A one-dimensional cluster A₂BC with contact forces

The real line holds two bosons A of mass 1, one particle B of mass 2 and one particle C of mass 1. H = Σpᵢ²/2mᵢ + Σgᵢⱼδ(xᵢ − xⱼ) over six pairs (ħ = 1), where g(AA) = −4, g(AB) = −2, g(AC) = 1 and g(BC) = −3. Is A₂BC stable, and where is the bottom E of its spectrum?

Decimal bounds, including those on the margin of stability, are rounded outwards (lower ones down, upper ones up). Percentages come from the printed bounds.

A pair of reduced mass μ has the cusp exp(−κ|x|), with κ = −μg: κ(AA) = 4 × 1/2 = 2, κ(AB) = 2 × 2/3 = 4/3, κ(AC) = −1 × 1/2 = −1/2 and κ(BC) = 3 × 2/3 = 2. So A₂ is bound at −½ × 2 × 4 = −4, AB is bound at −½ × 4/3 × 2 = −4/3 and BC is bound at −½ × 2 × 3 = −3.

Hall–Post: the internal kinetic energy is the sum of the pairs' relative ones with weights (mᵢ + mⱼ)/5, and each weight divides that pair's energy. Dropping the AC repulsion leaves E ≥ −4/(2/5) − 2 × (4/3)/(3/5) − 3/(3/5) = −175/9 ≥ −19.4445.

Barta: E is at least the least Hψ/ψ of any positive ψ. The product ψ of the six cusps cancels every δ, and decays in each gap at the rate a = Σκ of the pairs spanning it. With vᵢ = −∂ᵢ ln ψ/mᵢ, the six orderings up to reflection have
ordering | a | v | Hψ/ψ = −Σ½mv² | probability
AABC | 17/6, 5/3, 1 | −17/6, 7/6, 1/3, 1 | −289/72 − 49/72 − 1/9 − 1/2 = −191/36 | 0.5091
AACB | 17/6, 5/3, 14/3 | −17/6, 7/6, −3, 7/3 | −289/72 − 49/72 − 9/2 − 49/9 = −527/36 | 0.1091
ABAC | 17/6, 29/6, 1 | −17/6, −1, 23/6, 1 | −289/72 − 1 − 529/72 − 1/2 = −463/36 | 0.1756
ABCA | 17/6, 29/6, 17/6 | −17/6, −1, 2, 17/6 | −289/72 − 1 − 2 − 289/72 = −397/36 | 0.0620
ACAB | 17/6, 29/6, 14/3 | −17/6, −2, 1/6, 7/3 | −289/72 − 2 − 1/72 − 49/9 = −413/36 | 0.0376
BAAC | 14/3, 29/6, 1 | −7/3, −1/6, 23/6, 1 | −49/9 − 1/72 − 529/72 − 1/2 = −479/36 | 0.1066
The least value, in AACB, proves E ≥ −527/36 ≥ −14.6389. The probabilities go as 1/Πa, and averaging with their unrounded values gives E ≤ −30805/3389 ≤ −9.0897.

The v need not be a gradient. Squaring ∂ᵢ + mᵢvᵢ proves E ≥ −max Σ½mv² whenever the separation speeds of two neighbours, before and after their exchange, add up to at least −2g: 8 for AA, 4 for AB, −2 for AC and 6 for BC. The optimum rounds to this, with v reversed and negated in mirror images.
ordering | v | Σ½mv²
AABC | −3.75, 0.25, 0.55, 2.39 | 10.22105
AACB | −2.53, 1.47, −2.42, 1.74 | 10.2367
ABAC | −3.02, −0.48, 3.22, 0.74 | 10.2486
ABCA | −2.81, −0.92, 2.08, 2.56 | 10.23445
ACAB | −2.74, −1.79, 0.1, 2.21 | 10.24495
BAAC | −1.89, −0.43, 3.57, 0.62 | 10.2292
In AABC, for instance, AA has 2 × 4 = 8, AB has 0.3 + 3.7 = 4 with ABAC and BC has 1.84 + 4.16 = 6 with AACB. Hence E ≥ −10.2486.

For an upper bound, let the rate in a gap depend freely on the two groups that it separates: a = 3.1 for A–ABC, 4.4 for B–A₂C, 1.5 for C–A₂B, 2.5 for A₂–BC and 4.8 for AB–AC.
ordering | probability, rounded to sum to 1 | v | Σ½mv² | contacts Σga
AABC | 0.3762 | −3.1, 0.6, 0.5, 1.5 | 6.360 | −12.4 − 5 − 4.5 = −21.9
AACB | 0.1283 | −3.1, 0.6, −1.9, 2.2 | 11.63 | −12.4 + 2.5 − 13.2 = −23.1
ABAC | 0.1959 | −3.1, −0.85, 3.3, 1.5 | 12.10 | −6.2 − 9.6 + 1.5 = −14.3
ABCA | 0.0948 | −3.1, −0.85, 1.7, 3.1 | 11.78 | −6.2 − 14.4 + 3.1 = −17.5
ACAB | 0.0668 | −3.1, −1.7, 0.4, 2.2 | 11.17 | 3.1 + 4.8 − 8.8 = −0.9
BAAC | 0.1380 | −2.2, −0.4, 3.3, 1.5 | 11.49 | −8.8 − 19.2 + 1.5 = −26.5
The unrounded entries give E ≤ −9.6769, and sums of 3, 8 and 24 such functions, with identical particles told apart and then symmetrized, give −9.7593, −9.8355 and −9.8673 (1.5 s).

Against E ≤ −9.8673, relative gaps are 97% for Hall–Post, 48% for Barta and 3.7% for the unrounded v, whose bound is −10.2341 (70 ms). Dropping the AC repulsion lowers that to −11.909. Uncertified, the optimum's multipliers (and the trial state) give probability 0.271 (0.330) to AABC, 0.239 (0.206) to ABAC and 0.191 (0.165) to BAAC, the trial state's three likeliest orderings, while ⟨δ⟩ is 2.29 (2.25) for AA, 1.86 (1.86) for AB, 0.49 (0.75) for AC and 1.62 (1.60) for BC.

The same bound on the fragments gives thresholds of at least −8.6688 for C + A₂B, −7 for A₂ + BC, at least −4.0001 for B + A₂C, at least −3.8046 for A + ABC and −4/3 for AB + AC. So A₂BC is stable, by at least 1.1985, or about 12% of |E|.